Limits on short-range order in an alloy on the cation lattice of the Th₃P₄ structure type

The infinite cation lattice of the Th₃P₄ structure type has sites (1,0,−2), (−2,1,0), (2,3,0), (0,−2,1), (3,0,2), (0,2,3), repeated with periods (4,4,4), (4,−4,4) and (−4,4,4), with metric R² = x² + y² + z². A fraction θ of the sites hold solute atoms (n = 1), and the rest host atoms (n = 0). Each symmetry class of pairs has a mean P = ⟨nᵢnⱼ⟩ and a Warren–Cowley parameter α = (P − θ²)/(θ − θ²).

class | R² | example | pairs per site
1 | 14 | (−2,1,0) to (0,−2,1) | 4
2 | 20 | (−2,1,0) to (2,3,0) | 2

Bound α₂ from both sides, over all arrangements with (θ, α₁) = (1/4, 0.75), (1/3, −0.15) or (1/2, −0.15).

An inequality that holds in every state of a small cluster can be averaged over all the cluster's symmetry images. That makes it a linear constraint on the moments (θ, P₁, P₂) in any configuration, periodic or not. Below, a, b, c, … are the values on a cluster's sites, in order, and brackets give the classes of their pairs. Coexisting domains of periodic structures attain any weighted mean of their moments.

For (1/4, 0.75), P = (1 + 3α)/16.
Trivially P₁ ≥ 0, so α₁ ≥ −1/3. Let I be the pure host, with moments (0, 0, 0). Let II be solute atoms only where x ≡ 1 mod 2 (6-site cell, space group I-42d), with moments (1/3, 0, 1/3). The mixture (1/4) I + (3/4) II attains it.
On the pair a (−2,1,0), b (0,−2,1) [in class 1], L₁ = ⟨b(1−a)⟩ = θ − P₁ ≥ 0.
P₁ = θ − L₁ ≤ 1/4, so α₁ ≤ 1. Let III be the pure solute, with moments (1, 1, 1). The mixture (3/4) I + (1/4) III attains it.

Now fix α₁ = 0.75, so that P₁ = 13/64.
On the triangle a (1,0,−2), b (−2,1,0), c (2,3,0) [ab, ac in class 1; bc in 2], the integer N = b+c−a has ⟨N⟩ = θ and ⟨N²⟩ = 3θ − 4P₁ + 2P₂, so N(N−1) ≥ 0 gives L₂ = θ − 2P₁ + P₂ ≥ 0.
P₂ = 2P₁ + L₂ − θ ≥ 5/32, so α₂ ≥ 1/2. Let IV be solute atoms only where x − y − z ≡ 3 mod 4 (6-site cell, space group R3), with moments (1/2, 1/4, 0). The mixture (21/32) I + (3/16) IV + (5/32) III attains it.
On (−2,1,0), (2,3,0) [in class 2], L₃ = ⟨b(1−a)⟩ = θ − P₂ ≥ 0.
P₂ = θ − L₃ ≤ 1/4, so α₂ ≤ 1. The mixture (21/32) I + (9/64) II + (13/64) III attains it. These bounds on α₂ span 38% of a lone pair's range, −1/3 to 1. They rule out α₂ = 0.

For (1/3, −0.15), P = (1 + 2α)/9, so P₁ = 7/90.
On the tetrahedron a (1,0,−2), b (−1,4,−2), c (−2,1,0), d (2,3,0) [ac, ad, bc, bd in 1; ab, cd in 2], N = a+b+c+d has ⟨N⟩ = 4θ and ⟨N²⟩ = 4θ + 8P₁ + 4P₂, so (N−1)(N−2) ≥ 0 gives L₄ = 1 − 4θ + 4P₁ + 2P₂ ≥ 0.
P₂ = (4θ + L₄ − 1 − 4P₁)/2 ≥ 1/90, so α₂ ≥ −9/20. Let V be solute atoms only at (−1,4,−2), (4,6,−1), (2,−5,0), (6,1,0), (−3,−4,2), (−5,0,2), (3,0,2), (0,2,3), (2,3,8), with periods (8,0,−8), (0,8,−8), (4,4,12) (30-site cell, space group P1), with moments (3/10, 1/40, 1/20). Let VI be solute atoms only where x − z ≡ 3 mod 4 (6-site cell, space group Cc), with moments (1/3, 1/12, 0). The mixture (2/9) V + (11/15) VI + (2/45) IV attains it.
P₂ = θ − L₃ ≤ 1/3, so α₂ ≤ 1. The mixture (7/45) I + (23/30) II + (7/90) III attains it. These bounds on α₂ span 97% of a lone pair's range, −1/2 to 1.

For (1/2, −0.15), P = (1 + α)/4, so P₁ = 17/80.
On a cluster of 13 sites, optimized weights (not listed), checked on all 2¹³ states, give L₅ = 21 − 64θ + 44P₁ + 20P₂ ≥ 0.
P₂ = (64θ + L₅ − 21 − 44P₁)/20 ≥ 33/400, so α₂ ≥ −67/100. Let VII be solute atoms only at (2,−5,−8), (−2,1,−8), (2,3,−8), (0,6,−7), (3,0,−6), (2,−3,−4), (−2,−1,−4), (−4,2,−3), (4,2,−3), (−1,4,−2), (1,8,−2), (6,1,0), (2,3,0), (0,−2,1), (−5,0,2), (−3,4,2), (5,4,2), (0,2,3), (2,−3,4), (6,−1,4), (−1,−4,6), (1,8,6), (4,−2,7), (4,6,7), (−2,1,8), (2,3,8), (3,0,10), (−3,4,10), (0,−6,11), (1,0,14), with periods (8,8,0), (8,−8,0), (4,4,20) (60-site cell, space group Pc), with moments (1/2, 1/6, 1/5). The mixture (9/20) VII + (11/20) IV only reaches −16/25.
P₂ = θ − L₃ ≤ 1/2, so α₂ ≤ 1. Let VIII be host atoms only where x ≡ 1 mod 2 (6-site cell, space group I-42d), with moments (2/3, 1/3, 2/3). The mixture (51/80) II + (9/40) VIII + (11/80) III attains it. These bounds on α₂ span 84% of a lone pair's range, −1 to 1.

The searches whose results were kept took 1 s.